How much charge puts NeN¹⁶⁺'s 2pπ level at −28.125?

An electron in ℝ³ has H = −½Δ − λ(10/r_A + 7/r_B) in atomic units, with A and B fixed 0.2 apart. 2pπ is the lowest level with axial angular momentum 1. We enclose the coupling λ at which its energy is −28.125.

Bounds are rounded outwards (lower ones down, upper ones up), and the denominator ⟨P·WP⟩ is rounded down. Gaps come from the printed bounds.

Put ξ = (r_A+r_B)/0.2, η = (r_B−r_A)/0.2 and ψ = (x+iy)e^(−0.75ξ)P(ξ,η), with AB along z. Times 2r_Ar_B, the equation becomes LP = λWP, with W = 3.4ξ + 0.6η ≥ 2.8 and
LP = −(ξ²−1)(P_ξξ − 1.5P_ξ) − 4ξ(P_ξ − 0.75P) − (1−η²)(P_ηη − 0.5625P) + 4ηP_η.
L is symmetric for the weight [(ξ²−1)(1−η²)]e^(−1.5ξ), under which ξ and η are independent, with ⟨ξ⟩ = 13/5, ⟨ξ²⟩ = 119/15, ⟨ξ³⟩ = 1277/45, ⟨ξ⁴⟩ = 5309/45, ⟨η²⟩ = 1/5, ⟨η⁴⟩ = 3/35, ⟨η⁶⟩ = 1/21 and ⟨η⁸⟩ = 1/33.

λ is the lowest eigenvalue of this problem, and Temple's bound needs a floor ρ under the second. The values of 1/λ are the eigenvalues of the attraction relative to −½Δ + 28.125. For one charge Z they are (2/15)Z times 1/2 (once), 1/3, 1/4, …, from hydrogen's levels at m = 1. By Weyl's inequality, the sum's second is at most A's second plus B's first. So 1/λ₂ ≤ (4/3)(1/3) + (14/15)(1/2), and ρ = 45/41 will do. Adding the two top ones already gives λ ≥ 15/17.

L acts as
L(1) = 0.5625 + 3ξ − 0.5625η²,
L(η) = 4.5625η + 3ξη − 0.5625η³,
L(ξ) = −1.5 − 3.4375ξ + 4.5ξ² − 0.5625ξη²,
L(η²) = −2 + 10.5625η² + 3ξη² − 0.5625η⁴,
so P = 32 + ξ + 5η + 2η² has LP = 12.5 + 92.5625ξ + 22.8125η + 4.5ξ² + 15ξη + 3.125η² + 5.4375ξη² − 2.8125η³ − 1.125η⁴ and WP = 108.8ξ + 19.2η + 3.4ξ² + 17.6ξη + 3η² + 6.8ξη² + 1.2η³.
Then ⟨P·LP⟩/⟨P·WP⟩ ≈ 10434.53/11212.59, the mean, is between 0.9306 and 0.93061, so λ ≤ 0.93061. The residual f = LP − 0.93WP is
12.5 − 8.6215ξ + 4.9565η + 1.338ξ² − 1.368ξη + 0.335η² − 0.8865ξη² − 3.9285η³ − 1.125η⁴.
Averaged over η, f² is about 157.837 − 221.209ξ + 111.200ξ² − 23.5456ξ³ + 1.79024ξ⁴, and its exact coefficients give ⟨f²⟩ ≤ 7.92. The variance is at most ⟨f²/W⟩/⟨P·WP⟩, and W ≥ 2.8 puts that under 7.92/(2.8×11212.59) ≤ 0.000253. Temple's bound, mean − variance/(ρ − mean), is λ ≥ 0.9306 − 0.000253/(45/41 − 0.93061) ≥ 0.9290.

Goerisch's device recovers what W ≥ 2.8 wastes: for any polynomial w, ⟨f²/W⟩ ≤ 2⟨fw⟩ − ⟨Ww²⟩ + ⟨(f−Ww)²⟩/2.8. From 2.83 at w = 0, the best w of degrees (0,1) in ξ and η gives 2.76 (λ ≥ 0.92912), (1,2) gives 1.87 (λ ≥ 0.92960), (1,4) gives 1.84 (λ ≥ 0.92961), (2,6) gives 1.05 (λ ≥ 0.93003) and (4,8) gives 0.773 (λ ≥ 0.93018).

At w = 0, dropping any term but the 32 from 32 + ξ + 5η + 2η² leaves [0.915, 0.933] without 5η, [0.9236, 0.9313] without ξ and [0.9249, 0.9309] without 2η².

Lehmann's method maximizes Temple's bound over all P of given degrees in ξ and η, still with ρ = 45/41. The small w has the same degrees as P, and the large w, which the gap refers to, one more in ξ and two more in η. Each row raises whichever degree turns out to help more.
degrees | λ ≥ (small w) | λ ≥ (large w) | λ ≤ | gap/λ | time
(0,0) | 0.907 | 0.922 | 0.934 | 1.3% | 2 ms
(0,1) | 0.9206 | 0.9264 | 0.9315 | 0.55% | 3 ms
(1,1) | 0.9257 | 0.9287 | 0.9309 | 0.24% | 6 ms
(1,2) | 0.92967 | 0.93009 | 0.93060 | 0.055% | 10 ms
(2,2) | 0.93033 | 0.93043 | 0.93056 | 0.014% | 20 ms
(3,2) | 0.930466 | 0.930508 | 0.930551 | 0.0046% | 40 ms
(4,2) | 0.930500 | 0.930528 | 0.930550 | 0.0024% | 60 ms
(4,3) | 0.9305337 | 0.9305397 | 0.9305488 | 0.00098% | 0.1 s
(5,3) | 0.9305431 | 0.9305453 | 0.9305486 | 0.00035% | 0.2 s

By scaling, charges 10 and 7 at the distance 0.2λ have the energy (−28.125)/λ². By the virial theorem, distance times energy falls as they part, so NeN¹⁶⁺ at 0.2 has 2pπ below (−28.125)/0.930549 ≤ −30.22.